Error bounds on the number of promoted electrons in trans-HGeOH

HGeOH is a chain H–Ge–O–H′ with dihedral angle τ (0° is cis), with z pointing from Ge to O and H in the yz plane on the +y side. It has Ge–H = 1.61 Å, Ge–O = 1.80 Å, O–H′ = 0.97 Å, ∠HGeO = 93°, ∠H′OGe = 111° and τ = 180°. Ĥ is the Coulomb Hamiltonian of 8 electrons (34 more are frozen) in 8 orbitals: 14a′² 15a′² 5a″² 16a′² of Hartree–Fock (RHF) in cc-pVDZ, and the 4 virtual combinations closest to the STO-3G space. Its rounded integrals define a finite-basis problem, not the continuum one. Energies are in mEh, with totals counted from E(RHF) = −2151.354 Eh. The Fock levels are 14a′ −588 (64% on O), 15a′ −501 (41% on O), 5a″ −494 (92% on O), 16a′ −337 (70% on Ge), 6a″ 119 (92% on Ge), 17a′ 329 (72% on Ge), 18a′ 424 (53% on Ge) and 19a′ 597 (54% on H′). Percentages are uncertified weights of orbitals on atoms and, below, of vectors in excitations i → a of the RHF determinant (only the largest are listed).

ψ is the lowest of 924 ¹A′ states (in Cs), and A is the number of promoted electrons, the total occupation of the orbitals that RHF leaves empty. Operators are projected on these states. Enclose ⟨A⟩ in ψ from the means E, a and standard deviations σ, Δ of Ĥ, A in trial states φ: configuration interaction truncated by excitation rank. A sharp floor under the second level may be used. Bounds are rounded outwards. Widths are taken from the printed bounds; other table entries, intermediate steps and diagnostics use unrounded values.

As an exception, ratios quoted in the text come from the printed numbers. Bounds on sin θ are rounded up, and the worst-case cos θ down.

The one-electron matrix of A has the rounded eigenvalues 0 (×4), 1 (×4). Filling the unrounded ones from either end with 4 pairs gives A₋ = 0 ≤ A ≤ A₊ = 8. The determinant is an eigenstate of A, with Δ = 0, and its σ² = 214² is 10% 15a′ 5a″ → 6a″ 17a′, 9.8% 14a′² → 19a′² and 8.7% 15a′² → 17a′². The second ¹A′ level (78% 5a″ → 6a″), rounded down, is β = 255. A verified Cholesky factorization of Ĥ − β plus a rank-one term proves that only ψ lies below it (this step needs the whole matrix, and is not timed below).

Write ψ = φ cos θ + χ sin θ, with χ ⊥ φ. Any admixture of levels above β adds to the spread of φ's energy, so (Temple, Eckart) tan θ ≤ σ/(β − E), which for CISD is 63.77/(255 + 39.8): at worst, sin θ = 0.2115 and cos θ = 0.9773. If B ⪰ 0 has mean b in φ, Cauchy–Schwarz gives ⟨B⟩ ≥ ⟨ψ|B|φ⟩²/b ≥ (b cos θ − Δ sin θ)²/b for a positive bracket (Weinhold). Here a = 0.078 and Δ = 0.3820. For B = A the bracket is 0.078×0.9773 − 0.3820×0.2115 = −0.005, which adds nothing to A₋. For B = 8 − A the bracket is 7.922×0.9773 − 0.3820×0.2115 = 7.661, so ⟨A⟩ ≤ 8 − 7.661²/7.922 ≈ 0.6.

The same steps for each trial state, with the milliseconds taken to find it, give:
φ | dimension | ms | E | σ | a | Δ | sin θ ≤ | lower | upper
RHF | 1 | <0.1 | 0.0 | 214 | 0.000 | 0 | 0.644 | A₋ | 3.32
CISD | 87 | 1 | −39.8 | 63.8 | 0.078 | 0.382 | 0.212 | A₋ | 0.59
CISDT | 299 | 4 | −40.9 | 43.5 | 0.084 | 0.398 | 0.146 | A₋ | 0.37
CISDTQ | 625 | 28 | −41.7 | 10.0 | 0.089 | 0.413 | 0.0338 | 0.063 | 0.127
CISDTQ5 | 837 | 66 | −41.7 | 3.53 | 0.089 | 0.414 | 0.0119 | 0.079 | 0.101
CISDTQ56 | 913 | 88 | −41.7 | 0.626 | 0.0894 | 0.414 | 0.00211 | 0.0876 | 0.0912

Every other configuration has A ≥ 1, so the RHF determinant has a weight of at least 0.9088 in ψ. The width at CISDTQ56 is 4.0% of 0.0894, the distance from RHF's 0 to the uncertified true 0.0894.

Diagonalization (uncertified) gives E₀ = −41.73 and ⟨A⟩ = 0.08940, and locates the slack. For some of the trial states, the table compares the bound on sin θ that an exact E₀ would allow with the true value, and then shows what the error χ is made of and how much it changes ⟨A⟩:
φ | E − E₀ | Eckart's √((E − E₀)/(β − E₀)) | true sin θ | χ | cosine of χ and (A − a)φ | linear term, sin 2θ ⟨χ, Aφ⟩ | ⟨A⟩ − a
CISD | 2.0 | 0.082 | 0.035 | 52% triples | 0.27 | 0.0073 | 0.011
CISDT | 0.88 | 0.055 | 0.021 | 90% quadruples | 0.22 | 0.0037 | 0.0054
CISDTQ | 0.031 | 0.011 | 0.0032 | 84% 5-fold excitations | 0.079 | 0.00021 | 0.00026
CISDTQ5 | 0.0036 | 0.0035 | 0.0010 | 96% 6-fold excitations | 0.032 | 2.8×10⁻⁵ | 3.4×10⁻⁵
CISDTQ56 | 8.9×10⁻⁵ | 0.00055 | 0.00015 | 95% 7-fold excitations | 0.0071 | 8.5×10⁻⁷ | 9.9×10⁻⁷

At CISDT, the bound on sin θ is 7.0 times the truth: it allows for an error only 297 above E₀, while the root-mean-square excitation is 2040. For CISDT, (A − a)φ is 90% doubles and χ mainly quadruples, and taking the two as parallel overstates the linear term 4.5-fold.

With CISDTQ56's sin θ ≤ 0.00211, other observables are bounded too:
observable | range | RHF | a | Δ | lower | upper
dipole moment μ_z, Σqz over all charges q, about the centre of nuclear charge (in D) | [−30.9, 38.7] | −0.698 | −0.419 | 5.32 | −0.443 | −0.396
kinetic energy, ½Σp² over the 8 active electrons (in Eh) | [12.8, 24.3] | 14.948 | 14.997 | 1.49 | 14.990 | 15.003

Varying Ge–O, with new orbitals, CISDTQ56 gives:
Ge–O | β − E | σ | sin θ ≤ | range | a | Δ | lower | upper
1.60 Å | 371 | 0.368 | 0.000992 | [0, 8] | 0.0769 | 0.386 | 0.0760 | 0.0777
1.80 Å | 297 | 0.626 | 0.00211 | [0, 8] | 0.0894 | 0.414 | 0.0876 | 0.0912
2.10 Å | 206 | 1.33 | 0.00648 | [0, 8] | 0.116 | 0.465 | 0.109 | 0.122
2.40 Å | 144 | 1.74 | 0.0121 | [0, 8] | 0.150 | 0.523 | 0.137 | 0.164
2.90 Å | 86 | 1.50 | 0.0175 | [0, 8] | 0.231 | 0.625 | 0.209 | 0.255

So ⟨A⟩ rises at each step from 1.60 Å to 2.90 Å.